Local energies for Rydberg atoms with blockade on a graph of six sites and twelve bonds

The bonds ⟨ij⟩ are 1–2, 1–3, 1–4, 2–3, 2–4, 2–5, 3–4, 3–5, 3–6, 4–5, 4–6, 5–6. Each atom is 0 or 1 (excited, at energy δ), and bonded atoms are never both excited. Each allowed flip has amplitude −g. Enclose the lowest eigenvalue E₀ for
  (a) g = 1; δ = 2
  (b) g = 3; δ = −2
  (c) g = 1; δ = 0

Bounds are rounded outwards (lower ones down, upper ones up). Percentages come from the rounded numbers as printed.

(a) No off-diagonal element is positive, so by Perron–Frobenius some ground state is nonnegative and has every symmetry. Up to the site permutations (3 4) and (1 6)(2 5), the amplitudes (with their weights) are ψ₁ on 000000 (1), ψ₂ on 100000 (2), ψ₃ on 010000 (2), ψ₄ on 001000 (2), ψ₅ on 100010 (2), ψ₆ on 100001 (1). The weight w counts the configurations that share an amplitude. H is symmetric for the squared norm Σ wψ², and ⟨H⟩ = Σ wψ(Hψ)/Σ wψ². On the amplitudes, H acts as
  (Hψ)₁ = −2ψ₂ − 2ψ₃ − 2ψ₄
  (Hψ)₂ = −ψ₁ + 2ψ₂ − ψ₅ − ψ₆
  (Hψ)₃ = −ψ₁ + 2ψ₃ − ψ₅
  (Hψ)₄ = −ψ₁ + 2ψ₄
  (Hψ)₅ = −ψ₂ − ψ₃ + 4ψ₅
  (Hψ)₆ = −2ψ₂ + 4ψ₆
The row sums are −6, −1, 0, 1, 2, 2, so E₀ ≥ −6 (Gershgorin).

For any positive ψ, the lowest level is a weighted average of the entry-by-entry ratios Hψ/ψ, as the overlap of ψ with that nonnegative ground state shows. So the least ratio is a lower bound (Barta), while ⟨H⟩ is an upper bound. ψ = (6, 2, 2, 2, 1, 1) gives Hψ = (−12, −4, −3, −2, 0, 0), with ratios −2, −2, −1.5, −1, 0, 0. The least gives E₀ ≥ −2, and ⟨H⟩ = (−72 − 16 − 12 − 8)/(36 + 8 + 8 + 8 + 2 + 1) = −12/7 ≤ −1.7142.

ψ = (15, 5, 5, 4, 2, 2) gives Hψ = (−28, −9, −7, −7, −2, −2), with ratios of about −1.87, −1.8, −1.4, −1.75, −1, −1. The least gives E₀ ≥ −28/15 ≥ −1.8667, and ⟨H⟩ = (−420 − 90 − 70 − 56 − 8 − 4)/(225 + 50 + 50 + 32 + 8 + 4) = −72/41 ≤ −1.7560.

ψ = (64, 21, 19, 17, 7, 8) gives Hψ = (−114, −37, −33, −30, −12, −10), with ratios of about −1.78, −1.76, −1.74, −1.76, −1.71, −1.25. The least gives E₀ ≥ −57/32 ≥ −1.7813, and ⟨H⟩ = (−7296 − 1554 − 1254 − 1020 − 168 − 80)/(4096 + 882 + 722 + 578 + 98 + 64) = −2843/1610 ≤ −1.7658.

Hence −1.7813 ≤ E₀ ≤ −1.7658, a gap of 0.88% of the trial energy's depth below the best unsymmetrized configuration (at 0). Numerically (uncertified) E₀ ≈ −1.7664, so the lower bound has 96% of the slack.

(b) Now
  (Hψ)₁ = −6ψ₂ − 6ψ₃ − 6ψ₄
  (Hψ)₂ = −3ψ₁ − 2ψ₂ − 3ψ₅ − 3ψ₆
  (Hψ)₃ = −3ψ₁ − 2ψ₃ − 3ψ₅
  (Hψ)₄ = −3ψ₁ − 2ψ₄
  (Hψ)₅ = −3ψ₂ − 3ψ₃ − 4ψ₅
  (Hψ)₆ = −6ψ₂ − 4ψ₆
The row sums are −18, −11, −8, −5, −10, −10, so E₀ ≥ −18.

ψ = (5, 4, 3, 2, 3, 4) gives Hψ = (−54, −44, −30, −19, −33, −40), with ratios −10.8, −11, −10, −9.5, −11, −10. The least gives E₀ ≥ −11, and ⟨H⟩ = (−270 − 352 − 180 − 76 − 198 − 160)/(25 + 32 + 18 + 8 + 18 + 16) = −412/39 ≤ −10.5641.

ψ = (14, 12, 8, 5, 9, 11) gives Hψ = (−150, −126, −85, −52, −96, −116), with ratios of about −10.71, −10.5, −10.625, −10.4, −10.67, −10.55. The least gives E₀ ≥ −75/7 ≥ −10.7143, and ⟨H⟩ = (−2100 − 3024 − 1360 − 520 − 1728 − 1276)/(196 + 288 + 128 + 50 + 162 + 121) = −1112/105 ≤ −10.5904.

ψ = (82, 69, 47, 29, 53, 63) gives Hψ = (−870, −732, −499, −304, −560, −666), with ratios of about −10.61, −10.61, −10.62, −10.48, −10.57, −10.57. The least gives E₀ ≥ −499/47 ≥ −10.6171, and ⟨H⟩ = (−71340 − 101016 − 46906 − 17632 − 59360 − 41958)/(6724 + 9522 + 4418 + 1682 + 5618 + 3969) ≤ −10.5913.

Hence −10.6171 ≤ E₀ ≤ −10.5913, a gap of 0.39% of the trial energy's depth below the best unsymmetrized configuration (at −4). Numerically E₀ ≈ −10.5914, so the lower bound has over 99% of the slack.

(c) Now
  (Hψ)₁ = −2ψ₂ − 2ψ₃ − 2ψ₄
  (Hψ)₂ = −ψ₁ − ψ₅ − ψ₆
  (Hψ)₃ = −ψ₁ − ψ₅
  (Hψ)₄ = −ψ₁
  (Hψ)₅ = −ψ₂ − ψ₃
  (Hψ)₆ = −2ψ₂
The row sums are −6, −3, −2, −1, −2, −2, so E₀ ≥ −6.

ψ = (6, 4, 3, 2, 3, 3) gives Hψ = (−18, −12, −9, −6, −7, −8), with ratios of about −3, −3, −3, −3, −2.33, −2.67. The least gives E₀ ≥ −3, and ⟨H⟩ = (−108 − 96 − 54 − 24 − 42 − 24)/(36 + 32 + 18 + 8 + 18 + 9) = −348/121 ≤ −2.8760.

ψ = (84, 53, 40, 29, 32, 37) gives Hψ = (−244, −153, −116, −84, −93, −106), with ratios of about −2.90, −2.89, −2.9, −2.90, −2.91, −2.86. The least gives E₀ ≥ −93/32 ≥ −2.9063, and ⟨H⟩ = (−20496 − 16218 − 9280 − 4872 − 5952 − 3922)/(7056 + 5618 + 3200 + 1682 + 2048 + 1369) ≤ −2.8961.

Hence −2.9063 ≤ E₀ ≤ −2.8961, a gap of 0.35% of the trial energy's depth below the best unsymmetrized configuration (at 0). Numerically E₀ ≈ −2.8962, so the lower bound has over 99% of the slack.